Error bounds on the C5–S1 π bond order in isothiazole

Isothiazole, C₃H₃NS, is the planar ring S–N–CH–CH–CH, numbered 1 to 5 in that order. The ring atoms lie on a circle in the yz plane, with z pointing from its centre to S1 and numbers increasing from +z towards +y, and outside bonds are radial. It has S1–N2 = 1.67, N2–C3 = 1.32, C3–C4 = 1.43, C4–C5 = 1.38, C5–S1 = 1.72 and C–H = 1.09 Å. Ĥ is the Coulomb Hamiltonian of 6 π electrons (38 more are frozen) in 5 orbitals: π₁² π₂² π₃² of Hartree–Fock (RHF) in cc-pVDZ, and the 2 virtual π combinations closest to the STO-3G space. Its rounded integrals define a finite-basis problem, not the continuum one. Energies are in mEh, with totals counted from E(RHF) = −567.306 Eh. The Fock levels are π₁ −558, π₂ −375 (36% on C5), π₃ −352 (50% on S1), π₄ 188 (33% on C5) and π₅ 335 (38% on C4). Percentages are uncertified weights of orbitals on atoms and, below, of vectors in excitations i → a of the RHF determinant (only the largest are listed).

ψ is the lowest of 50 ¹A′ states (in Cs), and A is the C5–S1 π bond order, ½(u†v + v†u) summed over spin, for their atomic p_x orbitals u and v. Operators are projected on these states. Atomic orbitals are the valence STO-3G functions, projected on the active orbitals and Löwdin-orthogonalized. Enclose ⟨A⟩ in ψ from the means E, a and standard deviations σ, Δ of Ĥ, A in trial states φ: the normalized Møller–Plesset wavefunctions through a given order. A sharp floor under the second level may be used. Bounds are rounded outwards. Widths are taken from the printed bounds; other table entries, intermediate steps and diagnostics use unrounded values.

As an exception, ratios quoted in the text come from the printed numbers. Bounds on sin θ are rounded up, and the worst-case cos θ down.

The one-electron matrix of A has the rounded eigenvalues −0.5, 0 (×3), 0.5. Filling the unrounded ones from either end with 3 pairs gives A₋ = −1 ≤ A ≤ A₊ = 1. Shell by shell, RHF gives 2×0.1874 (π₁) + 2×0.1615 (π₂) − 2×0.1155 (π₃) ≈ 0.467. The determinant's Δ² = 2×0.236² (π₃ → π₄) + 2×0.143² (π₃ → π₅) + 2×0.0976² (π₁ → π₅) + 2×0.0828² (π₁ → π₄) + 2×0.0438² (π₂ → π₅) + 2×0.0361² (π₂ → π₄) ≈ 0.438², and its σ² = 197² is 20% π₁ π₂ → π₄ π₅, 20% π₂² → π₄² and 13% π₂ π₃ → π₄ π₅. The second ¹A′ level (65% π₃ → π₄), rounded down, is β = 236. A verified Cholesky factorization of Ĥ − β plus a rank-one term proves that only ψ lies below it (this step needs the whole matrix, and is not timed below).

Write ψ = φ cos θ + χ sin θ, with χ ⊥ φ. Any admixture of levels above β adds to the spread of φ's energy, so (Temple, Eckart) tan θ ≤ σ/(β − E), which for order 1 is 83.63/(236 + 39.9): at worst, sin θ = 0.291 and cos θ = 0.9567. If B ⪰ 0 has mean b in φ, Cauchy–Schwarz gives ⟨B⟩ ≥ ⟨ψ|B|φ⟩²/b ≥ (b cos θ − Δ sin θ)²/b for a positive bracket (Weinhold). Here a = 0.460 and Δ = 0.4329. For B = A + 1 the bracket is 1.460×0.9567 − 0.4329×0.291 = 1.271, so ⟨A⟩ ≥ −1 + 1.271²/1.460 ≈ 0.10. For B = 1 − A the bracket is 0.540×0.9567 − 0.4329×0.291 = 0.391, so ⟨A⟩ ≤ 1 − 0.391²/0.540 ≈ 0.72.

The same steps for each trial state, with the milliseconds taken to find it, give:
φ | dimension | ms | E | σ | a | Δ | sin θ ≤ | lower | upper
RHF | 1 | <0.1 | 0.0 | 197 | 0.467 | 0.438 | 0.641 | −0.52 | 0.97
order 1 | 28 | <0.1 | −39.9 | 83.6 | 0.460 | 0.433 | 0.291 | 0.10 | 0.72
order 2 | 50 | 0.1 | −47.3 | 41.7 | 0.451 | 0.436 | 0.146 | 0.29 | 0.59
order 3 | 50 | 0.1 | −49.2 | 21.8 | 0.443 | 0.438 | 0.0764 | 0.36 | 0.52
order 4 | 50 | 0.2 | −49.7 | 11.4 | 0.437 | 0.440 | 0.0400 | 0.399 | 0.473
order 6 | 50 | 0.2 | −49.8 | 2.98 | 0.431 | 0.442 | 0.0105 | 0.421 | 0.441
order 8 | 50 | 0.3 | −49.8 | 0.700 | 0.4295 | 0.442 | 0.00245 | 0.4273 | 0.4317

The RHF value, 0.46678, is first excluded by order 6, and order 8 proves that correlation in this space lowers ⟨A⟩ by 0.0350 to 0.0395. The width at order 8 is 12% of 0.0375, the distance from RHF's 0.4668 to the uncertified true 0.4293.

Diagonalization (uncertified) gives E₀ = −49.84 and ⟨A⟩ = 0.42932, and locates the slack. For some of the trial states, the table compares the bound on sin θ that an exact E₀ would allow with the true value, and then shows what the error χ is made of and how much it changes ⟨A⟩:
φ | E − E₀ | Eckart's √((E − E₀)/(β − E₀)) | true sin θ | χ | unsigned cosine of χ and (A − a)φ | linear term, sin 2θ ⟨χ, Aφ⟩ | ⟨A⟩ − a
order 1 | 10 | 0.19 | 0.12 | 85% doubles | 0.25 | −0.026 | −0.031
order 2 | 2.5 | 0.094 | 0.064 | 74% doubles | 0.38 | −0.021 | −0.022
order 3 | 0.67 | 0.049 | 0.034 | 66% doubles | 0.44 | −0.013 | −0.013
order 4 | 0.18 | 0.025 | 0.017 | 60% doubles | 0.46 | −0.0071 | −0.0072
order 6 | 0.011 | 0.0063 | 0.0043 | 54% doubles | 0.42 | −0.0016 | −0.0016

At order 2, the bound on sin θ is 2.3 times the truth: it allows for an error only 286 above E₀, while the root-mean-square excitation is 650.

With order 8's sin θ ≤ 0.00245, the same quantity at some other places is bounded too:
place | range | RHF | a | Δ | lower | upper
S1–N2 | [−1, 1] | 0.3778 | 0.3664 | 0.411 | 0.3643 | 0.3685
N2–C3 | [−1, 1] | 0.8119 | 0.7651 | 0.424 | 0.7630 | 0.7673
C3–C4 | [−1, 1] | 0.51 | 0.4810 | 0.485 | 0.4785 | 0.4834
C4–C5 | [−1, 1] | 0.8119 | 0.7726 | 0.411 | 0.7706 | 0.7747

This proves the order S1–N2 < C5–S1 < C3–C4 < N2–C3 < C4–C5.